An electron and a repulsive charge in a disc with a magnetic field: Temple and Lehmann bounds

In effective atomic units, H = ½(−i∇ + A)² + 1/r acts in the 2D continuum region r < 1.5, with ψ = 0 at r = 1.5. The vector potential A_φ = 2r describes a uniform field B = 4. States go as e^(imφ). Enclose E, the lowest level with m = 0. Levels are counted within that sector.

Bounds, including intermediate ones, are rounded outwards (lower ones down, upper ones up). Gaps and percentages come from the printed numbers.

If E < ρ ≤ E₂, the second level, then (H − E)(H − ρ) ≥ 0. That gives Temple's E ≥ ⟨H⟩ − variance/(ρ − ⟨H⟩) whenever ⟨H⟩ < ρ. Here ½(m/r + A_φ)² = 2r². Since 1/r + 2r² ≥ 2.37, and the second level without it is at least 6.771, E₂ ≥ 9.141. Rounding down, take ρ = 9.1.

Put r = 1.5x and write the radial function as f(x). On 0 < x < 1,
  Hf = [−4x f″ − 4f′ + (12 + 81x³)f]/(18x).
The measure is x dx, and f needs f(1) = 0. In two dimensions ⟨H²⟩ diverges without the cusp f′(0) = 3f(0), so that is imposed too. The first three basis functions are
  f₁ = 1 + 3x − 4x²,  Hf₁ = 50/9 − (8/3)x + (9/2)x² + (27/2)x³ − 18x⁴
  f₂ = x² − x³,  Hf₂ = −8/9 + (8/3)x − (2/3)x² + (9/2)x⁴ − (9/2)x⁵
  f₃ = x³ − x⁴,  Hf₃ = −2x + (38/9)x² − (2/3)x³ + (9/2)x⁵ − (9/2)x⁶
i, j | ⟨fᵢ, fⱼ⟩ | ⟨fᵢ, Hfⱼ⟩ | ⟨Hfᵢ, Hfⱼ⟩
1, 1 | 37/60 | 7229/2520 | 16887/1120
1, 2 | 23/420 | 1447/5040 | 45145/22176
2, 2 | 1/168 | 23/560 | 72731/166320
1, 3 | 1/30 | 1433/7560 | 208699/124740
2, 3 | 1/252 | 1291/41580 | 444791/1081080
3, 3 | 1/360 | 301/11880 | 1655623/3891888

Alone, f₁ has ⟨H⟩ = 7229/1554 ≈ 4.652 and variance 2.810. Subtracting 2.810/4.448 ≈ 0.632 gives E ≥ 4.020.
The 2×2 secular equation 17064ε² − 278352ε + 898997 = 0 has roots 4.4362 and 11.877 (rounded up), so E ≤ 4.4362. Lehmann's vector, which maximizes the Temple bound, is near
  f = f₁ − 3f₂ = 1 + 3x − 7x² + 3x³,
  Hf = 74/9 − (32/3)x + (13/2)x² + (27/2)x³ − (63/2)x⁴ + (27/2)x⁵,
with ⟨H⟩ = 7639/1722 ≈ 4.4361 and variance 0.2197. Subtracting 0.2197/4.664 ≈ 0.0471 gives E ≥ 4.3890.
The 3×3 secular equation ε³ − 40.2932ε² + 432.277ε − 1211.28 ≈ 0 has roots 4.4308, 10.993 and 24.871 (rounded up), so E ≤ 4.4308. Lehmann's vector is near
  f = 2f₁ − 2f₂ − 3f₃ = 2 + 6x − 10x² − x³ + 3x⁴,
  Hf = 116/9 − (14/3)x − (7/3)x² + 29x³ − 45x⁴ − (9/2)x⁵ + (27/2)x⁶,
with ⟨H⟩ = 70853/15939 ≈ 4.4453 and variance 0.2181. Subtracting 0.2181/4.655 ≈ 0.0469 gives E ≥ 4.3984.

More polynomials close the gap, which is given relative to Δ = E₂ − E ≈ 6.42:
functions | Ritz upper | Temple with Ritz's vector | Lehmann lower | gap/Δ | seconds
1 | 4.66 | 4.02 | 4.02 | 0.10 | 0.001
2 | 4.437 | 4.388 | 4.389 | 0.0075 | 0.003
3 | 4.431 | 4.369 | 4.398 | 0.0051 | 0.003
4 | 4.42585 | 4.42534 | 4.42555 | 4.7e-5 | 0.004
6 | 4.4258312 | 4.4258155 | 4.4258248 | 1.0e-6 | 0.008
8 | 4.425830984 | 4.425830918 | 4.425830958 | 4.0e-9 | 0.01

The lower bound that each floor gives, with three functions (the last is min Hψ/ψ for a polynomial with one node):
floor | ρ | Lehmann
potential's minimum | 9.141 | 4.3988
local energy | 10.84 | 4.4174
At ρ = 9.1, raising the lower bound from 4.398 to 4.425830958 closes 84% of the 3-function gap.

The sector's lowest level of H + g/r is concave in g, with slope ⟨1/r⟩. Local-energy bounds put it above 4.6161 at g = 0.1, above 4.2306 at g = −0.1 and below 4.4259 at g = 0. The two chords give 1.902 ≤ ⟨1/r⟩ ≤ 1.953.